How much charge puts LiH³⁺'s 1sσ level at −50/9?

An electron in ℝ³ has H = −½Δ − λ(3/r_A + 1/r_B) in atomic units, with A and B fixed 1.2 apart. 1sσ is the lowest level with axial angular momentum 0. We enclose the coupling λ at which its energy is −50/9.

Bounds are rounded outwards (lower ones down, upper ones up), and the denominator ⟨P·WP⟩ is rounded down. Gaps come from the printed bounds.

Put ξ = (r_A+r_B)/1.2, η = (r_B−r_A)/1.2 and ψ = e^(−2ξ)P(ξ,η). Times 2r_Ar_B, the equation becomes LP = λWP, with W = 4.8ξ + 2.4η ≥ 2.4 and
LP = −(ξ²−1)(P_ξξ − 4P_ξ) − 2ξ(P_ξ − 2P) − (1−η²)(P_ηη − 4P) + 2ηP_η.
L is symmetric for the weight e^(−4ξ), under which ξ and η are independent, with ⟨ξ⟩ = 5/4, ⟨ξ²⟩ = 13/8, ⟨ξ³⟩ = 71/32, ⟨ξ⁴⟩ = 103/32, ⟨η²⟩ = 1/3, ⟨η⁴⟩ = 1/5, ⟨η⁶⟩ = 1/7, ⟨η⁸⟩ = 1/9, ⟨η¹⁰⟩ = 1/11 and ⟨η¹²⟩ = 1/13.

λ is the lowest eigenvalue of this problem, and Temple's bound needs a floor ρ under the second. The values of 1/λ are the eigenvalues of the attraction relative to −½Δ + 50/9. For one charge Z they are (3/10)Z times 1 (once), 1/2, 1/3, …, from hydrogen's levels at m = 0. By Weyl's inequality, the sum's second is at most A's second plus B's first. So 1/λ₂ ≤ (9/10)(1/2) + (3/10)(1), and ρ = 4/3 will do. Adding the two top ones already gives λ ≥ 5/6.

L acts as
L(1) = 4 + 4ξ − 4η²,
L(η) = 6η + 4ξη − 4η³,
L(η²) = −2 + 10η² + 4ξη² − 4η⁴,
L(η³) = −6η + 16η³ + 4ξη³ − 4η⁵,
L(ξη⁴) = −12ξη² − 4η⁴ + 22ξη⁴ + 8ξ²η⁴ − 4ξη⁶,
so P = 4 + 6η + 6η² + 4η³ + ξη⁴ has LP = 4 + 16ξ + 12η + 24ξη + 44η² + 12ξη² + 40η³ + 16ξη³ − 28η⁴ + 22ξη⁴ − 16η⁵ + 8ξ²η⁴ − 4ξη⁶ and WP = 19.2ξ + 9.6η + 28.8ξη + 14.4η² + 28.8ξη² + 14.4η³ + 19.2ξη³ + 9.6η⁴ + 4.8ξ²η⁴ + 2.4ξη⁵.
Then ⟨P·LP⟩/⟨P·WP⟩ ≈ 529.358/518.135, the mean, is between 1.0216 and 1.0217, so λ ≤ 1.0217. The residual f = LP − 1.02WP is
4 − 3.584ξ + 2.208η − 5.376ξη + 29.312η² − 17.376ξη² + 25.312η³ − 3.584ξη³ − 37.792η⁴ + 22ξη⁴ − 16η⁵ + 3.104ξ²η⁴ − 2.448ξη⁵ − 4ξη⁶.
Averaged over η, f² is about 86.417 − 137.73ξ + 62.862ξ² − 6.9423ξ³ + 1.0705ξ⁴, and its exact coefficients give ⟨f²⟩ ≤ 4.45. The variance is at most ⟨f²/W⟩/⟨P·WP⟩, and W ≥ 2.4 puts that under 4.45/(2.4×518.135) ≤ 0.00358. Temple's bound, mean − variance/(ρ − mean), is λ ≥ 1.0216 − 0.00358/(4/3 − 1.0217) ≥ 1.010.

Goerisch's device recovers what W ≥ 2.4 wastes: for any polynomial w, ⟨f²/W⟩ ≤ 2⟨fw⟩ − ⟨Ww²⟩ + ⟨(f−Ww)²⟩/2.4. From 1.86 at w = 0, the best w of degrees (0,1) in ξ and η gives 1.81 (λ ≥ 1.0103), (1,2) gives 1.15 (λ ≥ 1.0144), (1,4) gives 0.793 (λ ≥ 1.0166), (2,6) gives 0.658 (λ ≥ 1.0175) and (4,8) gives 0.650 (λ ≥ 1.0175).

At w = 0, dropping any term but the 4 from 4 + 6η + 6η² + 4η³ + ξη⁴ leaves [0.25, 1.13] without 6η, [0.38, 1.09] without 6η², [0.82, 1.05] without 4η³ and [0.983, 1.024] without ξη⁴.

Lehmann's method maximizes Temple's bound over all P of given degrees in ξ and η, still with ρ = 4/3. The small w has the same degrees as P, and the large w, which the gap refers to, one more in ξ and two more in η. Each row raises whichever degree turns out to help more.
degrees | λ ≥ (small w) | λ ≥ (large w) | λ ≤ | gap/λ | time
(0,0) | none | none | 1.278 | – | 2 ms
(0,1) | 0.394 | 0.782 | 1.092 | 30% | 3 ms
(0,2) | 0.915 | 0.973 | 1.032 | 5.8% | 4 ms
(0,3) | 0.997 | 1.011 | 1.023 | 1.2% | 6 ms
(0,4) | 1.0117 | 1.0184 | 1.0218 | 0.33% | 9 ms
(1,4) | 1.01956 | 1.02032 | 1.02104 | 0.071% | 20 ms
(1,5) | 1.020725 | 1.020897 | 1.020994 | 0.0095% | 30 ms
(2,5) | 1.020911 | 1.020950 | 1.020987 | 0.0036% | 70 ms
(2,6) | 1.0209721 | 1.0209804 | 1.0209850 | 0.00045% | 0.1 s

By scaling, charges 3 and 1 at the distance 1.2λ have the energy (−50/9)/λ². By the virial theorem, distance times energy falls as they part, so LiH³⁺ at 1.2 has 1sσ above (−50/9)/1.02098 ≥ −5.442.